Eight s and d bosons between the U(5) and SU(3) limits: the lowest L = 2 level

In the interacting boson model of a nucleus, eight bosons occupy one s and five d states. With n_d the number of d bosons, d̃_m = (−1)^m d_(−m) and T_k = [d† × d̃] coupled to rank k,
H = 30 n_d − Q·Q, Q = d†s + s†d̃ − (√7/2) T₂,
in units of the quadrupole strength. Bound E, the lowest energy with angular momentum L = 2.

After allowing for any numerical error, bounds are rounded outwards (lower ones down, upper ones up), and gaps come from the printed numbers. In the pair matrices, diagonal elements are rounded down, and the others away from zero.

Q is a generator of SU(3), and Q·Q = C/2 − 3L(L + 1)/8, with the Casimir C = λ² + μ² + λμ + 3λ + 3μ. So at L = 2, H = f − 0.5 C, with f = 30 n_d + 2.25, and E is at least the sum of the parts' minima. This L needs n_d ≥ 1, so f ≥ 32.25. With C ≤ 16·19 (at λ = 16, μ = 0), E ≥ 32.25 − 152 ≥ −119.75.

H is also a sum over 28 pairs, once one-body terms are shared among 7 partners. On the pair states (s², d²) of spin 0, (sd, d²) of spin 2 and d² of spin 4, the pair Hamiltonian, rounded so that its lowest eigenvalues can only fall, is [−1.4286, −4.4722; −4.4722, 4.2857], [1.1785, 3.7417; 3.7417, 8.5357] and 6.7857, with lowest eigenvalues ≥ −3.8785, −0.3901 and 6.7857. So E ≥ 28·(−3.8785) ≥ −108.60. Fixing ⟨L·L⟩ = 6 gives −67.42. That optimum is no state, since its unrounded moments give ⟨|d†s − s†d̃|²⟩ ≈ −21 and ⟨T₃·T₃⟩ ≈ −2.6.

Squares of one-body operators can't be negative, so they can be subtracted from H first, as can any multiple of L·L − 6, which vanishes in this sector. The best choice, rounded, is O₁†·O₁ + 0.86 (L·L − 6), with O₁ = −0.4 d†s + 1.1 s†d̃ + 0.3 (√7/2) T₂. The pair matrices become [−1.4729, −2.5044; −2.5044, 12.61], [−1.054, 3.3488; 3.3488, 12.0825] and −1.865, with lowest eigenvalues ≥ −1.9051, −1.8585 and −1.865. So E ≥ 28·(−1.9051) ≥ −53.35. Unrounded, the bound is −53.01. Reoptimized, it falls to −60.40 without the squares of rank 2, while any other one kind can be left out to these digits.

The lowest L = 2 states of the three symmetry limits, and diagonalization (95 states), give upper bounds. The relaxations' moments are uncertified.
source | bound on E | ⟨n_d⟩ | ⟨n_d²⟩ | ⟨Q·Q⟩
U(5) vibrator | ≤ −21.74 | 1.00 | 1.00 | 51.75
O(6) γ-soft rotor | ≤ −5.70 | 3.33 | 13.25 | 105.71
SU(3) rotor | ≤ 1.59 | 5.04 | 27.40 | 149.75
diagonalization | ≤ −43.99 | 2.02 | 5.58 | 104.74
with squares (40 ms) | ≥ −53.01 | 1.27 | 4.79 | 90.96
pairs and L·L (30 ms) | ≥ −67.42 | 1.17 | 9.34 | 102.43
So −53.01 ≤ E ≤ −43.99, with the lower bound from the unrounded squares, which aren't printed. Relative to the quadrupole energy 104.74, the gaps are 72% for the separate Casimirs, 22% for pairs with ⟨L·L⟩ fixed and 8.6% with squares. Those last two fix only the mean of L·L, and mixing 3/136 of the true L = 16 level into the L = 0 one meets that at the energy (3/136)·190.00 + (133/136)·(−56.87) ≈ −51.42, which no positivity condition could exclude.

Two lower bounds and the upper bound, for even L up to 8:
L | Casimirs | with squares | E ≤
0 | −152.00 | −58.14 | −56.87
2 | −119.75 | −53.01 | −43.99
4 | −84.50 | −40.88 | −25.45
6 | −46.25 | −21.61 | −1.45
8 | −5.00 | 4.82 | 27.64
E(2) − E(0) lies between 3.86 and 14.15, and the ratio [E(4) − E(0)]/[E(2) − E(0)] between 1.21 and 8.14.